Diffusion coefficient of an exclusion process whose hops depend on four neighbours

Each site of an infinite chain is empty (0) or holds a particle (1). Strings of adjacent sites change at these rates:
001000 ⇌ 000100: 5 both ways
001001 ⇌ 000101: 5 both ways
001010 ⇌ 000110: 1 both ways
001011 ⇌ 000111: 1 both ways
011000 ⇌ 010100: 1 both ways
011001 ⇌ 010101: 1 both ways
011010 ⇌ 010110: 1 both ways
011011 ⇌ 010111: 1 both ways
101000 ⇌ 100100: 5 both ways
101001 ⇌ 100101: 5 both ways
101010 ⇌ 100110: 1 both ways
101011 ⇌ 100111: 1 both ways
111000 ⇌ 110100: 1 both ways
111001 ⇌ 110101: 1 both ways
111010 ⇌ 110110: 1 both ways
111011 ⇌ 110111: 1 both ways
In equilibrium the sites are independent, and 0, 1 have probabilities 1/2, 1/2. Particles are conserved, so there is no gap: if nothing else is conserved, hydrodynamics predicts that a wave of small wave number k relaxes at the rate Dk². Bound the Green–Kubo coefficient D.

Bounds are rounded outwards (lower ones down, upper ones up). Percentages come from the printed bounds, and the one after “at least” is rounded down.

The density is 1/2, and the particle number's variance per site is χ = 1/4. By the Varadhan–Spohn formula, Dχ is the infimum of ΣPc(d + δG)². The sum is over the forward moves, of probability P, rate c and particle displacement d, and δG is the change in any weighted count G of local patterns. G = 0 gives Dχ ≤ (1/64)(5) + (1/64)(5) + (1/64) + (1/64) + (1/64) + (1/64) + (1/64) + (1/64) + (1/64)(5) + (1/64)(5) + (1/64) + (1/64) + (1/64) + (1/64) + (1/64) + (1/64) = 1/2, so D ≤ 2.

Upper bounds. Let N count a pattern, with * for any site. Scaling one count optimally removes b²/A, where b = ΣPc·d·δG and A = ΣPc·δG². For G = N(1*11) − N(11*1), the flux Pc splits by (d, δG) as (1, −1): 9/128, (1, 0): 33/128, (1, 1): 19/128, (1, 2): 3/128. The distinct gains from a pattern of up to 5 sites that contains no 0, alone or less its mirror image:
G | b | A | D ≤
N(1*11) | 1/16 | 5/32 | 1.900
N(1*111) | 1/32 | 3/32 | 1.959
N(1*11) − N(11*1) | 1/8 | 5/16 | 1.800
Together, N(1*11) − N(11*1), N(1**11) − N(11**1) and N(1*111) − N(111*1) have A = [[20,−6,9], [−6,16,3], [9,3,10]]/64 and b = (1/8, 0, 1/16). The weights −A⁻¹b = (−7/13, −3/13, 2/13) remove b·A⁻¹b, and give D ≤ 1.770.

Lower bounds. Take other reversible rates a, of either sign, on the same moves, such that forward minus backward rates in a window equal h(window less its last site) − h(window less its first). Then ΣPa·δG = 0 for every G, and Cauchy–Schwarz gives Dχ ≥ (ΣPad)²/Σ(Pa²/c).
With each rule padded to 6 sites, take a = 12 for 001000→000100, 10 for 001001→000101, 5 for 001010→000110, 6 for 001011→000111, 5 for 011000→010100, 3 for 011001→010101, 1 for 011010→010110, 2 for 011011→010111, 10 for 101000→100100, 8 for 101001→100101, 3 for 101010→100110, 4 for 101011→100111, 6 for 111000→110100, 4 for 111001→110101, 2 for 111010→110110, 3 for 111011→110111. Then h = 12[**1**] − 2[**1*1] − 7[**11*] + 3[**111] + 2[*1**1] + 5[*1*1*] − 3[*1*11] − 7[*11**] + 3[*111*] + 2[1**1*] − 2[1*1**] − 3[11*1*] + 3[111**], where brackets test a pattern. So Dχ ≥ (21/16)²/(679/160), and D ≥ 315/194.

Optimizing over all patterns, or all such rates, within a window:
sites | independent choices of a | D ≥ | D ≤ | seconds
2 | – | – | 2.000 | <0.01
3 | – | – | 2.000 | <0.01
4 | – | – | 1.800 | <0.01
5 | – | – | 1.770 | 0.01
6 | 4 | 1.624 | 1.757 | 0.05
7 | – | – | 1.753 | 0.2
8 | 10 | 1.718 | 1.751 | 0.8
10 | 32 | 1.735 | – | 2

So 1.735 ≤ D ≤ 1.751, a width of 0.91% of the upper bound. The uncorrelated estimate G = 0 is too high by at least 14%. With the same rates at other densities (a on 8 sites, G on 7):
density | bound from G = 0 | D ≥ | D ≤
1/10 | 4.240 | 4.189 | 4.200
1/4 | 3.250 | 3.051 | 3.087
3/4 | 1.250 | 1.129 | 1.138
9/10 | 1.040 | 1.016 | 1.018